A one-dimensional cluster A₂B₂ with contact forces

The real line holds two bosons A of mass 3 and two bosons B of mass 2. H = Σpᵢ²/2mᵢ + Σgᵢⱼδ(xᵢ − xⱼ) over six pairs (ħ = 1), where g(AA) = 1, g(AB) = −3 and g(BB) = −2. Is A₂B₂ stable, and where is the bottom E of its spectrum?

Decimal bounds, including those on the margin of stability, are rounded outwards (lower ones down, upper ones up). Percentages come from the printed bounds.

A pair of reduced mass μ has the cusp exp(−κ|x|), with κ = −μg: κ(AA) = −1 × 3/2 = −3/2, κ(AB) = 3 × 6/5 = 18/5 and κ(BB) = 2 × 1 = 2. So AB is bound at −½ × 18/5 × 3 = −27/5 and B₂ is bound at −½ × 2 × 2 = −2.

Hall–Post: the internal kinetic energy is the sum of the pairs' relative ones with weights (mᵢ + mⱼ)/10, and each weight divides that pair's energy. Dropping the AA repulsion leaves E ≥ −4 × (27/5)/(1/2) − 2/(2/5) = −241/5 = −48.2000.

Barta: E is at least the least Hψ/ψ of any positive ψ. The product ψ of the six cusps cancels every δ, and decays in each gap at the rate a = Σκ of the pairs spanning it. With vᵢ = −∂ᵢ ln ψ/mᵢ, the four orderings up to reflection have
ordering | a | v | Hψ/ψ = −Σ½mv² | probability
AABB | 57/10, 72/5, 46/5 | −19/10, −29/10, 13/5, 23/5 | −1083/200 − 2523/200 − 169/25 − 529/25 = −919/20 | 0.2017
ABAB | 57/10, 77/10, 46/5 | −19/10, −1, −1/2, 23/5 | −1083/200 − 1 − 3/8 − 529/25 = −559/20 | 0.3771
ABBA | 57/10, 77/10, 57/10 | −19/10, −1, 1, 19/10 | −1083/200 − 1 − 1 − 1083/200 = −1283/100 | 0.3044
BAAB | 46/5, 77/10, 46/5 | −23/5, 1/2, −1/2, 23/5 | −529/25 − 3/8 − 3/8 − 529/25 = −4307/100 | 0.1168
The least value, in AABB, proves E ≥ −919/20 = −45.9500. The probabilities go as 1/Πa, halved for ABBA and BAAB with no separate mirror image, and averaging with their unrounded values gives E ≤ −28.7445.

The v need not be a gradient. Squaring ∂ᵢ + mᵢvᵢ proves E ≥ −max Σ½mv² whenever the separation speeds of two neighbours, before and after their exchange, add up to at least −2g: −2 for AA, 6 for AB and 4 for BB. The optimum rounds to this, with v reversed and negated in mirror images.
ordering | v | Σ½mv²
AABB | −1.46, −2.46, 1.93, 3.93 | 31.4446
ABAB | −2.68, −1.1, 0.51, 4.38 | 31.55815
ABBA | −3.13, −1, 1, 3.13 | 31.3907
BAAB | −3.92, 0.5, −0.5, 3.92 | 31.4828
In ABAB, for instance, AB has 1.58 + 4.42 = 6 with BAAB, BA has 1.61 + 4.39 = 6 with AABB and AB has 3.87 + 2.13 = 6 with ABBA. Hence E ≥ −31.55815.

For an upper bound, let the rate in a gap depend freely on the two groups that it separates: a = 7.2 for A–AB₂, 8.6 for B–A₂B, 13.4 for A₂–B₂ and 9.1 for AB–AB.
ordering | probability | v | Σ½mv² | contacts Σga
AABB | 0.2520 | −2.4, −31/15, 2.4, 4.3 | 39.30 | 7.2 − 40.2 − 17.2 = −50.2
ABAB | 0.3711 | −2.4, −0.95, 1/6, 4.3 | 28.07 | −21.6 − 27.3 − 25.8 = −74.7
ABBA | 0.2216 | −2.4, −0.95, 0.95, 2.4 | 19.09 | −21.6 − 18.2 − 21.6 = −61.4
BAAB | 0.1553 | −4.3, −1/6, 1/6, 4.3 | 37.06 | −25.8 + 9.1 − 25.8 = −42.5
The unrounded entries give E ≤ −30.2707, and sums of 3, 8 and 24 such functions, with identical particles told apart and then symmetrized, give −30.5380, −30.6592 and −30.6912 (1.3 s).

Against E ≤ −30.6912, relative gaps are 57% for Hall–Post, 50% for Barta and 2.6% for the unrounded v, whose bound is −31.4825 (9 ms). Dropping the AA repulsion lowers that to −34.451. Uncertified, the optimum's multipliers (and the trial state) give probability 0.351 (0.375) to ABAB, 0.306 (0.272) to AABB and 0.163 (0.196) to ABBA, the trial state's three likeliest orderings, while ⟨δ⟩ is 2.48 (2.99) for AA, 4.74 (4.66) for AB and 4.27 (4.20) for BB.

The same bound on the fragments gives thresholds of at least −16.5645 for A + AB₂, −54/5 for AB + AB, at least −10.5864 for B + A₂B and −2 for A₂ + B₂. So A₂B₂ is stable, by at least 14.1267, or about 46% of |E|.